Grand potential of free fermions on the dice lattice with two types of bond at T = 1

The infinite dice lattice has sites A, B and C in each cell (r₁,r₂). With a bare letter meaning cell 0, the bonds of type 1 are the translates of A–B, A–B(−1,0) and A–B(0,−1); those of type 2 are the translates of B–C, B–C(−1,0) and B–C(0,−1). Spinless fermions hop with the one-particle matrix h, whose elements are −2 on type 1 and −1 on type 2, with site energies 0 on A, C and 2 on B measured from the chemical potential. With Boltzmann's constant 1, bound W = 1/3 − T ln 2 − Ω, where Ω is the grand potential per site.

Bounds are rounded outwards (lower ones down, upper ones up), and the gaps between them come from the printed numbers.

Over h's eigenvalues ε, Ω = ⟨ε⟩/2 − T⟨ln 2cosh(ε/2T)⟩. So W is the mean of g(x) = ln cosh((1/2)√x) over the spectrum of x = h². As a sum of T ln(1 + x/ν²) over Matsubara frequencies ν, g has derivatives of alternating sign. The absolute entries of h map the site weights (3, 4, 2) to (24, 32, 12), at most 8 times as much, so x ≤ 64.

Summing the squares in a row of hᵏ gives the diagonal of h²ᵏ.
At A, h²: 3×2² = 12; h⁴: 12² + 12×4² + 3×2² = 348; h⁶: 3×58² + 24² + 3×20² + 6×10² + 9×8² + 3×4² = 13092; h⁸: 348² + 3×216² + 6×176² + 3×136² + 3×80² + 3×78² + 12×40² + 6×30² + 6×20² + 6×10² = 567468.
At B, h²: 4×2² + 3×1² = 19; h⁴: 19² + 6×5² + 3×4² + 3×2² = 571; h⁶: 68² + 3×58² + 3×29² + 9×20² + 9×10² + 6×5² = 21889; h⁸: 571² + 6×260² + 3×216² + 3×108² + 3×80² + 6×50² + 9×40² + 6×25² + 6×20² = 961351.
At C, h²: 3×1² = 3; h⁴: 3×4² + 3² + 6×2² + 6×1² = 87; h⁶: 3×29² + 3×10² + 3×8² + 6² + 6×5² + 3×4² + 6×2² = 3273; h⁸: 3×136² + 3×108² + 87² + 3×78² + 6×44² + 3×40² + 6×30² + 6×20² + 12×10² + 6×5² = 141867.

For k = 0, 1, …, the moments mₖ = ⟨xᵏ⟩ begin 1, 34/3, 1006/3, 38254/3, 1670686/3, 79198174/3, 3952531666/3, 204104975794/3. The means of (64 − x)xᵏ begin 158/3, 390, 8710, 259190, 9241910, 372050490.

A Gauss, Radau or Lobatto rule replaces the spectrum by a few weighted nodes with the same moments up to order K, fixing none, one or both ends of x's range as nodes. The others are the roots of a polynomial that is orthogonal under the weight which vanishes at those ends. The rule integrates a Hermite interpolant of g, whose remainder has one sign, so rules with a node at 0 give lower bounds and the others upper bounds.
K = 1: Lobatto gives (79/96) g(0) + (17/96) g(64), so W ≥ 0.585.
   Gauss gives g(34/3), so W ≤ 1.025.
K = 2: Radau gives (931/1509) g(0) + (578/1509) g(503/17), so W ≥ 0.777.
   Radau gives 0.9306 g(585/79) + 0.06941 g(64) ≈ 0.680 + 0.230, so W ≤ 0.910.
K = 3: Lobatto gives 0.5501 g(0) + (702/1675) g(67/3) + (37/1200) g(64) ≈ 0 + 0.7035 + 0.1020, so W ≥ 0.805.
   Gauss, from the roots of 931x² − 40279x + 144300, gives 0.7911 g(3.942) + 0.2089 g(39.32) ≈ 0.339 + 0.511, so W ≤ 0.850.
K = 4: Radau, from the roots of 481x² − 30533x + 362236, gives 0.4900 g(0) + 0.4072 g(15.79) + 0.1028 g(47.69) ≈ 0 + 0.534 + 0.284, so W ≥ 0.818.
   Radau, from the roots of 22997x² − 769033x + 1891500, gives 0.7141 g(2.673) + 0.26692 g(30.77) + 0.018935 g(64) ≈ 0.216 + 0.556 + 0.063, so W ≤ 0.835.
K = 5: Lobatto, from the roots of 1261x² − 67340x + 665879, gives 0.4644 g(0) + 0.38630 g(13.104) + 0.13858 g(40.298) + 0.01073 g(64) ≈ 0 + 0.4416 + 0.3440 + 0.0355, so W ≥ 0.8211.
   Gauss, from the roots of 133118x³ − 9966659x² + 165863073x − 235060500, gives 0.6238 g(1.560) + 0.3058274 g(22.09441) + 0.07035 g(51.22) ≈ 0.1145 + 0.5096 + 0.2030, so W ≤ 0.8271.

Gaps are relative to the last row's midpoint, W ≈ 0.824, and some odd K are skipped.
K | W ≥ | W ≤ | gap/W
6 | 0.8228 | 0.8253 | 0.30%
7 | 0.82325 | 0.82413 | 0.11%
8 | 0.82349 | 0.82387 | 0.046%
10 | 0.823611 | 0.823673 | 0.0075%
12 | 0.823628 | 0.823640 | 0.0015%
14 | 0.8236319 | 0.8236338 | 0.00023%
15 | 0.82363222 | 0.82363296 | 9.0×10⁻⁵%
These rules and 20 exact moments took 0.1 s. The high-temperature series begins with about 1.417 − 1.747 + 4.428 − 14.68 ≈ −10.58, with growing terms. At K = 8, knowing only x ≤ 128 gives W ≤ 0.82401, and having no ceiling W ≤ 0.82413, which multiply the gap by 1.4 and 1.7.

The derivatives of ½√x tanh(√x/2T) and of √x alternate too. At K = 15, the first gives the energy −0.8221141 ≤ ⟨H − μN⟩ ≤ −0.8221050 per site, hence for the entropy s = (⟨H − μN⟩ − Ω)/T, 0.3613319 ≤ s ≤ 0.3613419. The second gives −0.936 ≤ Ω ≤ −0.894 at T = 0.